A Peierls distortion of the Hubbard model on the sawtooth chain at n = 3/2

Spin-½ electrons move on an infinite one-dimensional lattice with sites A, B, C and D in each cell. Each cell's bonds, with the far end's cell offset in brackets, are of two types:
  α (base): A–C, C–A(1), with t = 1
  β (teeth): A–B, B–C, C–D, D–A(1), with t = 1.4
Coordination numbers are 4 for A and C, and 2 for B and D.

  H = −Σ_bonds t T_ij + Σ_sites U d_i,

with T_ij = Σ_σ (c†_iσ c_jσ + h.c.), n_i = n_i↑ + n_i↓ and d_i = n_i↑ n_i↓. Here U = 1. There are n = 3/2 electrons per site, or 6 per cell, and e is the ground-state energy per site. A static distortion multiplies t by 1 + u on A–B and B–C, and by 1 − u on C–D and D–A(1), at an elastic cost Ku² per site, with |u| ≤ 1. For which K does the minimum of Φ = e(u) + Ku² provably lie at u ≠ 0, and where?

Bounds on e, Φ and |u| are rounded outwards (lower ones down, upper ones up), and the limits on K down. Gaps come from the printed numbers.

Lower bounds come from Anderson's argument. In a symmetry-averaged state equivalent terms have equal means, so one cell of H − μ Σ n_i has the same mean as any cluster operator h with the same total coefficient for each type of term. That mean is at least the lowest level of h over all particle numbers, or the sum of these if several clusters share h. The equivalent sites are A ~ C and B ~ D. At u ≠ 0 only the symmetries that keep the distortion count, so some types split. The coefficients are optimized on the sites A0 B0 C0 D0 (I) and B0 C0 D0 A1 (II), and then on A0 B0 C0 D0 A1 B1 C1, there with T_ij and S_i·S_j allowed on further pairs (S_i the spin at i), in 0.9 s a point. Sites are named by position, so B1 is site B of cell 1. Upper bounds are from matrix-product states of bond dimension up to 56. The gap between the two is given relative to the energy 0.9915 that the undistorted trial state gains over uncorrelated sites, filled at random so as to minimize just the on-site terms. At u = 0 these have energy 0.5000.

At u = 0, with sites numbered from 1 as listed, the coefficients on four sites, at μ = 2.953, round to
  h on I = −1.058 T_13 − 1.467 T_12 − 1.481 T_23 − 0.014 T_34 + 0.127 d_1 + 0.744 d_3 + 0.192 d_2 + 0.681 d_4 − 1.169 n_1 − 1.766 n_3 − 2.258 n_2 − 0.679 n_4.
  h on II = −0.942 T_24 − 0.01 T_12 − 1.319 T_23 − 1.309 T_34 + 0.926 d_2 + 0.203 d_4 + 0.603 d_1 + 0.524 d_3 − 1.84 n_2 − 1.131 n_4 − 0.602 n_1 − 2.367 n_3.
With 0, 1, 2, … electrons the lowest levels are about 0.00, −4.49, −8.87, −9.55, −9.94, −10.035, −10.038, −10.037, −10.000 on I; 0.00, −4.27, −8.34, −8.95, −9.47, −9.652, −9.654, −9.652, −9.624 on II. The proved minima give e ≥ [−10.0377 − 9.6537 + 2.953 × 6]/4 ≥ −0.4934.

At u = 0.5, the coefficients on four sites, at μ = 2.98, round to
  h on I = −T_13 − 1.64 T_12 − 1.64 T_23 + 0.13 d_1 + 0.13 d_3 + 1.08 d_2 + 0.84 d_4 − 1.33 n_1 − 1.31 n_3 − 2.98 n_2 − 0.84 n_4.
  h on II = −T_24 − 0.92 T_12 − 0.7 T_23 − 0.7 T_34 + 1.27 d_2 + 0.47 d_4 − 0.08 d_1 + 0.16 d_3 − 2.59 n_2 − 0.73 n_4 − 2.14 n_3.
The levels are about 0.00, −4.99, −9.66, −10.50, −10.79, −11.018, −11.019, −11.019, −10.74 on I; 0.00, −3.75, −7.14, −8.72, −10.12, −10.38, −10.455, −9.83, −9.10 on II. The proved minima give e ≥ [−11.0190 − 10.4553 + 2.98 × 6]/4 ≥ −0.8986. A separate certificate, not shown, has less rounded coefficients, and its own minima over all particle numbers give −0.8982.

The table's other lower bounds, including all those on 7 sites, come from separate certificates that are not shown. Unless stated otherwise, what follows uses the better lower bound in each row.
u | lower bound, 4 sites | lower bound, 7 sites | upper bound | gap
0 | −0.4934 | −0.4917 | −0.4915 | 0.020%
0.1 | −0.5158 | −0.4992 | – | –
0.2 | −0.6042 | −0.5717 | −0.5573 | 1.5%
0.3 | −0.7017 | −0.6481 | −0.6263 | 2.2%
0.4 | −0.7998 | −0.7268 | −0.6991 | 2.8%
0.5 | −0.8982 | −0.8075 | −0.7755 | 3.2%
0.6 | −0.9966 | −0.8901 | −0.8554 | 3.5%
0.8 | −1.1939 | −1.0615 | −1.0250 | 3.7%
1 | −1.3913 | −1.2411 | – | –

The lattice distorts if some trial state has Φ below the lower bound at u = 0:
  u = 0.2: (−0.4917 + 0.5573)/0.2² proves it for K < 1.640
  u = 0.3: (−0.4917 + 0.6263)/0.3² proves it for K < 1.495
  u = 0.4: (−0.4917 + 0.6991)/0.4² proves it for K < 1.296
  u = 0.5: (−0.4917 + 0.7755)/0.5² proves it for K < 1.135
  u = 0.6: (−0.4917 + 0.8554)/0.6² proves it for K < 1.010
  u = 0.8: (−0.4917 + 1.0250)/0.8² proves it for K < 0.833
So u ≠ 0 for every K < 1.640. The bound from four sites would reach K < 1.597. If the trial energy at u = 0 were exact, the limit would be 1.645.

A symmetry reverses u, and e is concave in u since H is linear in it. So between grid points e lies above the chords of the lower bounds. At K = 1.3 the best trial state has Φ ≤ −0.6263 + 1.3 × 0.3² ≤ −0.5093.
range of u | slope of the chord | Φ is at least | verdict
0 to 0.1 | −0.075 | −0.4928 | excluded
0.1 to 0.2 | −0.725 | −0.5197 | possible
0.2 to 0.3 | −0.764 | −0.5312 | possible
0.3 to 0.4 | −0.787 | −0.5312 | possible
0.4 to 0.5 | −0.807 | −0.5188 | possible
0.5 to 0.6 | −0.826 | −0.4825 | excluded
0.6 to 0.8 | −0.857 | −0.4221 | excluded
0.8 to 1 | −0.898 | −0.2295 | excluded
Solving for the crossings, and rounding outwards, leaves 0.15 ≤ |u| ≤ 0.44.

At K = 0.9, u = 0.4 gives Φ ≤ −0.5551, which leaves 0.25 ≤ |u| ≤ 0.65. At K = 3, u = 0 gives Φ ≤ −0.4915, which leaves |u| ≤ 0.03. At K = 8, u = 0 gives Φ ≤ −0.4915, which leaves |u| ≤ 0.02.